An acceptor in a spherical valence band without spin–orbit coupling under uniaxial strain

The Luttinger parameters are γ₁ = 1 and γ₂ = γ₃ = −0.1. With spin-1 matrices J, in effective atomic units, H = 0.3p² + 0.3(p·J)² + 0.25J_z² − 1/r. Enclose E, the lowest level with F_z = L_z + J_z = 1 and even parity, in the 3D continuum.

Bounds are rounded outwards (lower ones down, upper ones up), and each ε up to which W ≥ 0 is proved is rounded down. Gaps and percentages come from the printed numbers.

The bands' inverse masses are 1.2 and 0.6. At p = 0 the states J_z = 1, 0, −1 have energies 0.25, 0 and 0.25, so the lowest edge is E₀ = 0. The kinetic energy is ½p·Gp for a 9×9 matrix G, whose symmetric choice has eigenvalues 0, 0.9 (×5) and 1.5 (×3). The momenta commute, so 0.3iε_abc J_c can be added to G_ab for free, which makes them 0.6 (×6) and 1.8 (×3).

The kinetic energy is at least 0.3p², and the sector's lowest Coulomb level has n = 1, so E ≥ −1/(2·0.6·1²) ≥ −0.8334. From above, the trial function e^(−λr) with nℓ, m, spin = 1s, 0, 1 has ⟨H⟩ = 0.5λ² − λ + 0.25, and λ = 1 gives E ≤ −0.25.

To prove E ≥ ε, show that H − ε has no negative eigenvalue. For a share t of the kinetic energy, write H − ε = [t(p² + λ²)/2 − 1/r] + W. The bracket is diagonal in the Sturmians, which are Coulomb functions with the common exponent λ and ⟨1/r⟩ = 1. Its entries are tλn − 1, with n = radial nodes + ℓ + 1, so only the first few are negative. W is a sum of squares ‖Xψ‖². Projecting each Xψ on a few Sturmians can only lower it, and leaves a finite matrix (Bazley–Fox).

Take t = 0.59, λ = 1.4 and ε = −0.5783, so that W = ½p·(G − 0.59)p + diag(0.2501, 0.0001, 0.2501). Drop the last term, which is positive. Let c₁ to c₁₀ be ψ's coefficients on (nℓ, m, spin) = (1s, 0, 1), (2s, 0, 1), (3s, 0, 1), (3d, 2, −1), (3d, 1, 0), (3d, 0, 1), (4s, 0, 1), (4d, 2, −1), (4d, 1, 0), (4d, 0, 1). The bracket is nonnegative on all others, and on these it gives
  −0.174c₁² + 0.652c₂² + 1.478c₃² + 1.478c₄² + 1.478c₅² + 1.478c₆² + 2.304c₇² + 2.304c₈² + 2.304c₉² + 2.304c₁₀².
Projected on n ≤ 3, the term in p·(G − t)p adds
  0.2583(c₁ + (√2/3)c₂ − (√3/3)c₃ − (40/41)c₄ + (20√2/41)c₅ − (20√6/123)c₆ − (1/3)c₇ − (20√6/123)c₈ + (20√3/123)c₉ − (20/123)c₁₀)²
  + 0.2870(c₂ − (√2/2)c₇ − (20√3/41)c₈ + (10√6/41)c₉ − (10√2/41)c₁₀)²
  + 0.2665(c₄ + 0.6522c₅ − 1.148c₆ + (√6/6)c₈ + 0.2663c₉ − 0.4689c₁₀)²
  + 0.02409(c₅ − (20√3/41)c₆ + (√6/6)c₉ − (10√2/41)c₁₀)²
  + 0.01864(c₆ + (√6/6)c₁₀)²
  + 0.2221(c₈ + 0.6522c₉ − 1.148c₁₀)²
  + 0.02007(c₉ − (20√3/41)c₁₀)²
  + 0.01554(c₁₀)².
The sum has the diagonal 0.0843, 0.996, 1.56, 1.99, 1.74, 1.91, 2.48, 2.82, 2.56, 2.73. Eliminating c₁₀ down to c₁ gives the pivots 2.73, 2.53, 2.80, 2.45, 1.89, 1.69, 1.95, 1.54, 0.918, 0.0091. With no negative pivots, E ≥ −0.5783.

Now every square is projected on n ≤ N + 1 and ℓ ≤ max ℓ + 1. The upper bound is Rayleigh–Ritz's on n ≤ N, with its own λ, and both are checked in interval arithmetic.
N | max ℓ | functions | λ | t | lower | upper | gap/binding | seconds, given λ
1 | 0 | 1 | 1.2 | 0.56 | −0.42 | −0.250 | 0.56 | 0.1
2 | 1 | 2 | 1.1 | 0.57 | −0.352 | −0.250 | 0.33 | 0.1
3 | 2 | 6 | 1 | 0.59 | −0.330 | −0.3016 | 0.093 | 0.1
5 | 4 | 17 | 1 | 0.59 | −0.3131 | −0.30432 | 0.029 | 0.1
7 | 5 | 31 | 1 | 0.59 | −0.3087 | −0.30495 | 0.012 | 0.1
10 | 6 | 64 | 1 | 0.59 | −0.3066 | −0.30505 | 0.0051 | 0.2
14 | 7 | 104 | 1 | 0.59 | −0.30571 | −0.305086 | 0.0020 | 0.2
20 | 8 | 200 | 1 | 0.59 | −0.30533 | −0.305093 | 7.8e-4 | 0.4
28 | 10 | 358 | 1 | 0.59 | −0.305186 | −0.305094 | 3.0e-4 | 0.8
40 | 13 | 634 | 1 | 0.59 | −0.305128 | −0.305094 | 1.1e-4 | 2
The binding energy obeys 0.305094 ≤ −E ≤ 0.305128, and relative gaps use its lower end. The earlier lower bounds fall short of the best upper one by 173% (heaviest mass) and 90% (the worked projection).

Keeping only the lowest angular momenta, at N = 20 and the same λ, with t searched afresh:
max ℓ | its weight in ψ at N = 40 (uncertified) | lower | upper
0 | 0.9324 | −0.322 | −0.249
2 | 0.0674 | −0.30535 | −0.30501
4 | 1.0e-4 | −0.30533 | −0.305092
6 | 1.2e-7 | −0.30533 | −0.305093

At N = 20 and λ = 1, a small t leaves more Sturmians with tλn < 1, and a large t makes W ≥ 0 fail sooner:
t | 1/(tλ) | W ≥ 0 is proved up to ε = | lower
0.06 | 16.7 | −0.0300 | none found
0.1 | 10.0 | −0.0500 | −0.316
0.3 | 3.33 | −0.1500 | −0.3062
0.59 | 1.69 | −0.2950 | −0.30533

The best Ritz function's moments (uncertified), with the first trial's in brackets, are ⟨1/r⟩ ≈ 1.09 (1.00), ⟨r⟩ ≈ 1.40 (1.50), ⟨p²⟩ ≈ 1.37 (1.00), ⟨J_z⟩ ≈ 0.906 (1.00) and ⟨J_z²⟩ ≈ 0.968 (1.00).

Other levels, bounded the same way:
sector | level | lower | upper | level − E ≥ | ≤
F_z = 0, even | 1 | −0.54388 | −0.54383 | −0.23879 | −0.23870
F_z = 1, odd | 1 | −0.12257 | −0.12256 | 0.18252 | 0.18257
F_z = 0, odd | 1 | −0.16476 | −0.16475 | 0.14033 | 0.14038

Varying the coefficient of J_z²:
coefficient of J_z² | binding at least | at most
0 | 0.54968 | 0.54973
0.125 | 0.42688 | 0.42695
0.25 | 0.30509 | 0.30513
0.5 | 0.07978 | 0.08023
1 | 0.06166 | 0.06167